Overlapping pair projectors on a graph of six sites and six bonds

Each site has d states, and Pᵢⱼ projects two sites on the pair state (i,j) = Σₖ|kk⟩/√d. Enclose the lowest eigenvalue E₀ of
  (a) H = −P₁₂ − P₂₃ − P₂₄ − P₂₅ − 4P₄₆ − 4P₅₆, with d = 3
  (b) H = −2P₁₂ − 2P₂₃ − 2P₂₄ − P₂₅ − 2P₄₆ − 2P₅₆, with d = 3
  (c) H = −4P₁₂ − 4P₂₃ − 3P₂₄ − 3P₂₅ − P₄₆ − P₅₆, with d = 4
  (d) H = −3P₁₂ − 4P₂₃ − 4P₂₄ − 4P₂₅ − 4P₄₆ − 4P₅₆, with d = 3

Bounds, including intermediate ones, are rounded outwards (lower ones down, upper ones up). Percentages come from the rounded numbers as printed.

(a) Giving each term its own lowest eigenvalue, E₀ ≥ −12. Two projectors that share a site obey PP′P = P/d², so their ranges overlap by 1/d. Divide each bond's coupling into weights w for its two ends. Around one site, Σ wP is then at most the top eigenvalue of the Gram matrix with diagonal w and other entries √(ww′)/d. That matrix is diagonal plus rank one, so a number λ, no less than any w, is at least that eigenvalue if Σ w/(dλ − (d − 1)w) ≤ 1. Split −H into the left sides of
  P₁₂ + P₂₃ + P₂₄ + P₂₅ ≤ 2, as 1/4 + 1/4 + 1/4 + 1/4 = 1
  4P₄₆ + 4P₅₆ ≤ 16/3, as 4/8 + 4/8 = 1
So E₀ ≥ −22/3 ≥ −7.3334.

For an upper bound, take 2a + 2b + c with a = (1,2)(3,4)(5,6), b = (1,2)(3,5)(4,6), c = (1,3)(2,4)(5,6). Two such products, drawn together, form loops, and overlap by d^(loops − pairs). Pᵢⱼ multiplies that by 1 if i and j are an odd number of steps apart on a loop, by 1/d if an even number, and by 1/d² if on different loops. So
  ⟨a|H|a⟩ = −(5 + 7/9) = −52/9
  ⟨a|b⟩ = 1/3, ⟨a|H|b⟩ = −(1/3)(9 + 3/9) = −28/9
  ⟨a|c⟩ = 1/3, ⟨a|H|c⟩ = −(1/3)(6 + 1/3 + 5/9) = −62/27
  ⟨b|H|b⟩ = −(5 + 7/9) = −52/9
  ⟨b|c⟩ = 1/9, ⟨b|H|c⟩ = −(1/9)(11 + 1/3) = −34/27
  ⟨c|H|c⟩ = −(5 + 7/9) = −52/9
and ⟨H⟩ = [4·(−52/9) + 8·(−28/9) + 4·(−62/27) + 4·(−52/9) + 4·(−34/27) − 52/9]/[4 + 8·(1/3) + 4·(1/3) + 4 + 4·(1/9) + 1] = −820/121 ≤ −6.7768.

Hence −7.3334 ≤ E₀ ≤ −6.7768, a gap of 10% of the trial energy's depth below the spectrum's mean (at −4/3). Numerically (uncertified) E₀ ≈ −7.2430, so the upper bound has 84% of the slack.

(b) Term by term, E₀ ≥ −11. Split −H into the left sides of
  2P₁₂ + 2P₂₃ + 2P₂₄ + P₂₅ ≤ 3.6, as 2/6.8 + 2/6.8 + 2/6.8 + 1/8.8 ≤ 0.9960
  2P₄₆ + 2P₅₆ ≤ 8/3, as 2/4 + 2/4 = 1
So E₀ ≥ −94/15 ≥ −6.2667.

For an upper bound, take a + b + c with a = (1,2)(3,4)(5,6), b = (1,3)(2,4)(5,6), c = (1,4)(2,3)(5,6). So
  ⟨a|H|a⟩ = −(4 + 7/9) = −43/9
  ⟨a|b⟩ = 1/3, ⟨a|H|b⟩ = −(1/3)(6 + 2/3 + 3/9) = −7/3
  ⟨a|c⟩ = 1/3, ⟨a|H|c⟩ = −(1/3)(6 + 2/3 + 3/9) = −7/3
  ⟨b|H|b⟩ = −(4 + 7/9) = −43/9
  ⟨b|c⟩ = 1/3, ⟨b|H|c⟩ = −(1/3)(6 + 2/3 + 3/9) = −7/3
  ⟨c|H|c⟩ = −(4 + 7/9) = −43/9
and ⟨H⟩ = [−43/9 + 2·(−7/3) + 2·(−7/3) − 43/9 + 2·(−7/3) − 43/9]/[1 + 2·(1/3) + 2·(1/3) + 1 + 2·(1/3) + 1] = −17/3 ≤ −5.6666.

Hence −6.2667 ≤ E₀ ≤ −5.6666, a gap of 14% of the trial energy's depth below the spectrum's mean (at −11/9). Numerically E₀ ≈ −6.1242, so the upper bound has 76% of the slack.

(c) Term by term, E₀ ≥ −16. Split −H into the left sides of
  4P₁₂ + 4P₂₃ + (5/2)P₂₄ + (5/2)P₂₅ ≤ 5.91, as 4/11.64 + 4/11.64 + 2.5/16.14 + 2.5/16.14 ≤ 0.9971
  (1/2)P₂₄ + P₄₆ ≤ 1.06, as 0.5/2.74 + 1/1.24 ≤ 0.9890
  (1/2)P₂₅ + P₅₆ ≤ 1.06, as 0.5/2.74 + 1/1.24 ≤ 0.9890
So E₀ ≥ −8.03.

For an upper bound, take 2a + 2b + c with a = (1,2)(3,4)(5,6), b = (1,4)(2,3)(5,6), c = (1,3)(2,4)(5,6). So
  ⟨a|H|a⟩ = −(5 + 11/16) = −91/16
  ⟨a|b⟩ = 1/4, ⟨a|H|b⟩ = −(1/4)(9 + 3/4 + 4/16) = −5/2
  ⟨a|c⟩ = 1/4, ⟨a|H|c⟩ = −(1/4)(8 + 4/4 + 4/16) = −37/16
  ⟨b|H|b⟩ = −(5 + 11/16) = −91/16
  ⟨b|c⟩ = 1/4, ⟨b|H|c⟩ = −(1/4)(8 + 4/4 + 4/16) = −37/16
  ⟨c|H|c⟩ = −(4 + 12/16) = −19/4
and ⟨H⟩ = [4·(−91/16) + 8·(−5/2) + 4·(−37/16) + 4·(−91/16) + 4·(−37/16) − 19/4]/[4 + 8·(1/4) + 4·(1/4) + 4 + 4·(1/4) + 1] = −355/52 ≤ −6.8269.

Hence −8.03 ≤ E₀ ≤ −6.8269, a gap of 21% of the trial energy's depth below the spectrum's mean (at −1). Numerically E₀ ≈ −7.3252, so the lower bound has 59% of the slack.

(d) Term by term, E₀ ≥ −23. Split −H into the left sides of
  3P₁₂ + 4P₂₃ + 4P₂₄ + 4P₂₅ ≤ 7.55, as 3/16.65 + 4/14.65 + 4/14.65 + 4/14.65 ≤ 0.9993
  4P₄₆ + 4P₅₆ ≤ 16/3, as 4/8 + 4/8 = 1
So E₀ ≥ −773/60 ≥ −12.8834.

For an upper bound, take a + b + c with a = (1,3)(2,4)(5,6), b = (1,3)(2,5)(4,6), c = (1,4)(2,3)(5,6). So
  ⟨a|H|a⟩ = −(8 + 15/9) = −29/3
  ⟨a|b⟩ = 1/3, ⟨a|H|b⟩ = −(1/3)(16 + 7/9) = −151/27
  ⟨a|c⟩ = 1/3, ⟨a|H|c⟩ = −(1/3)(12 + 3/3 + 8/9) = −125/27
  ⟨b|H|b⟩ = −(8 + 15/9) = −29/3
  ⟨b|c⟩ = 1/9, ⟨b|H|c⟩ = −(1/9)(20 + 3/3) = −7/3
  ⟨c|H|c⟩ = −(8 + 15/9) = −29/3
and ⟨H⟩ = [−29/3 + 2·(−151/27) + 2·(−125/27) − 29/3 + 2·(−7/3) − 29/3]/[1 + 2·(1/3) + 2·(1/3) + 1 + 2·(1/9) + 1] = −487/41 ≤ −11.8780.

Hence −12.8834 ≤ E₀ ≤ −11.8780, a gap of 11% of the trial energy's depth below the spectrum's mean (at −23/9). Numerically E₀ ≈ −12.5806, so the upper bound has 70% of the slack.